Glauber dynamics of the Ising ferromagnet in a field on the honeycomb bilayer

Every site of the honeycomb bilayer (each site has 3 in-plane bonds and 1 interlayer bond) has a spin + or −. A configuration's weight has a factor 3/2 per in-plane bond with equal spins, 4 per interlayer bond with equal spins and 5 per +. At rate 1 each site is redrawn given the rest. Bound the generator's least nonzero decay rate Δ, for all large periodic systems whose sides are multiples of 6 cells.

All bounds and ranges are rounded outwards (lower limits down, upper ones up). The percentage width comes from the printed bounds.

Dobrushin's bound. A one-site difference between two coupled copies heals at rate 1. It spreads to a neighbour no faster than its influence, the total variation by which it changes that neighbour's law. So Δ ≥ 1 − Σ influence. Throughout, outside neighbours are treated as independent, even if shared or adjacent, which only adds cases. A site's law, as one neighbour (the partner) changes, with one row for each value of its odds:
other neighbours | odds +:− without the partner | P(+) if the partner is +, − | influence (decimals rounded up)
in-plane bond:
in-plane ++, interlayer + | 45:1 | 135/137, 30/31 | 75/4247
in-plane ++, interlayer − | 45:16 | 135/167, 15/23 | 600/3841
in-plane +−, interlayer + | 20:1 | 30/31, 40/43 | 50/1333
in-plane +−, interlayer − | 5:4 | 15/23, 5/11 | 50/253
in-plane −−, interlayer + | 80:9 | 40/43, 160/187 | 600/8041
in-plane −−, interlayer − | 5:9 | 5/11, 10/37 | 75/407
interlayer bond:
in-plane +++ | 135:8 | 135/137, 135/167 | 0.1771
in-plane ++− | 15:2 | 30/31, 15/23 | 225/713
in-plane +−− | 10:3 | 40/43, 5/11 | 225/473
in-plane −−− | 40:27 | 160/187, 10/37 | 4050/6919
With the largest influences rounded up, 1 − (3·50/253 + 1·0.5854) is about −0.18, so it fails.

Pairs. Minus the generator is a sum H of projectors hₓ = 1 − (conditional average over site x), which commute unless adjacent, so H² ≥ H + Σ{h,h′} over bonds. Also {h,h′} ≥ −c(h + h′), with c the two sites' maximal correlation given the rest. The largest distinct values:
bond | their odds without each other | joint weights | c²
in-plane | 5:4, 5:4 | [[75,40], [40,48]] | 2000²/(115·88·115·88) = 2500/64009
interlayer | 40:27, 40:27 | [[1600,270], [270,729]] | 1093500²/(1870·999·1870·999) = 0.3426
So the largest c on each bond equals the largest influence, and this gains nothing on Dobrushin.

The coefficient of h may depend on the other sites, which h leaves alone. An exact check shows {h,h′} + ah + a′h′ ≥ 0 with these a, listed by the site's odds without its partner, for partner +, −:
in-plane bond: 45:1 → 0.14, −0.03; 45:16 → 0.25, 0.04; 80:9 → 0.15, 0.01; 20:1 → 0.1, 0; 5:4 → 0.33, 0.08; 5:9 → 0.39, 0.09
interlayer bond: 135:8 → 0.39, 0.05; 15:2 → 0.63, 0.1; 40:27 → 0.78, 0.53; 10:3 → 0.66, 0.25
Over its bonds, a site's a add up, for example, to 3·0.25 + 0.05 = 0.8 amid in-plane +++, interlayer −; −0.03 + 2·0.1 + 0.63 = 0.8 amid in-plane ++−, interlayer +; 0.04 + 2·0.33 + 0.1 = 0.8 amid in-plane ++−, interlayer −; 0.15 + 2·0 + 0.66 = 0.81 amid in-plane +−−, interlayer +; 2·0.08 + 0.39 + 0.25 = 0.8 amid in-plane +−−, interlayer −; 3·0.01 + 0.78 = 0.81 amid in-plane −−−, interlayer +; 3·0.09 + 0.53 = 0.8 amid in-plane −−−, interlayer −. The largest possible sum is 0.81, so Δ ≥ 0.19.

Clusters. A semidefinite program shares the products in H² among the bonds and the connected sets of k sites, so that each set's Σb{h,h′} + Σah is ≥ 0 for every boundary. Then Δ ≥ 1 − Σa, summed over the sets that contain a site.
k | shapes | boundary cases | Δ ≥ (each a constant) | Δ ≥ (each a depends on the neighbours) | unknowns in the latter | seconds
2 | 2 | 31 | fails (≈ −0.18) | 0.219 | 20 | 0.02
3 | 2 | 187 | 0.00136 | 0.487 | 81 | 0.2
4 | 6 | 1097 | 0.182 | 0.575 | 207 | 8
Without the positive products of non-neighbours, k = 4 gives 0.310.

Upper bound. Δ ≤ ⟨H²⟩/⟨H⟩ for any test function. Take Σεₓuₓ, with u = 1, −1 on +, − and ε of one sign. With dₓ = hₓuₓ, the ratio is 1 + 2Σ_bonds Re(ε*ε′)⟨dd′⟩/Σ_sites |ε|²⟨d²⟩. Each average lies between its extremes over all boundary conditions of a surrounding patch:
patch | ⟨d²⟩ | ⟨dd′⟩ in-plane | ⟨dd′⟩ interlayer | Δ ≤
8 sites (0.02 s) | 0.072 to 0.112 | −0.0184 to −0.0015 | −0.0301 to −0.0135 | 0.840
10 sites (0.02 s) | 0.072 to 0.106 | −0.00728 to −0.00158 | −0.0257 to −0.0135 | 0.828
14 sites (0.04 s) | 0.0725 to 0.0936 | −0.00273 to −0.0016 | −0.0202 to −0.0136 | 0.804
20 sites (0.7 s) | 0.0726 to 0.075 | −0.00222 to −0.00161 | −0.0145 to −0.0136 | 0.755
Per cell, the last is 1 + (−12·0.00161 − 4·0.0136)/(4·0.075). So 0.575 ≤ Δ ≤ 0.755, a width of 24% of the upper bound.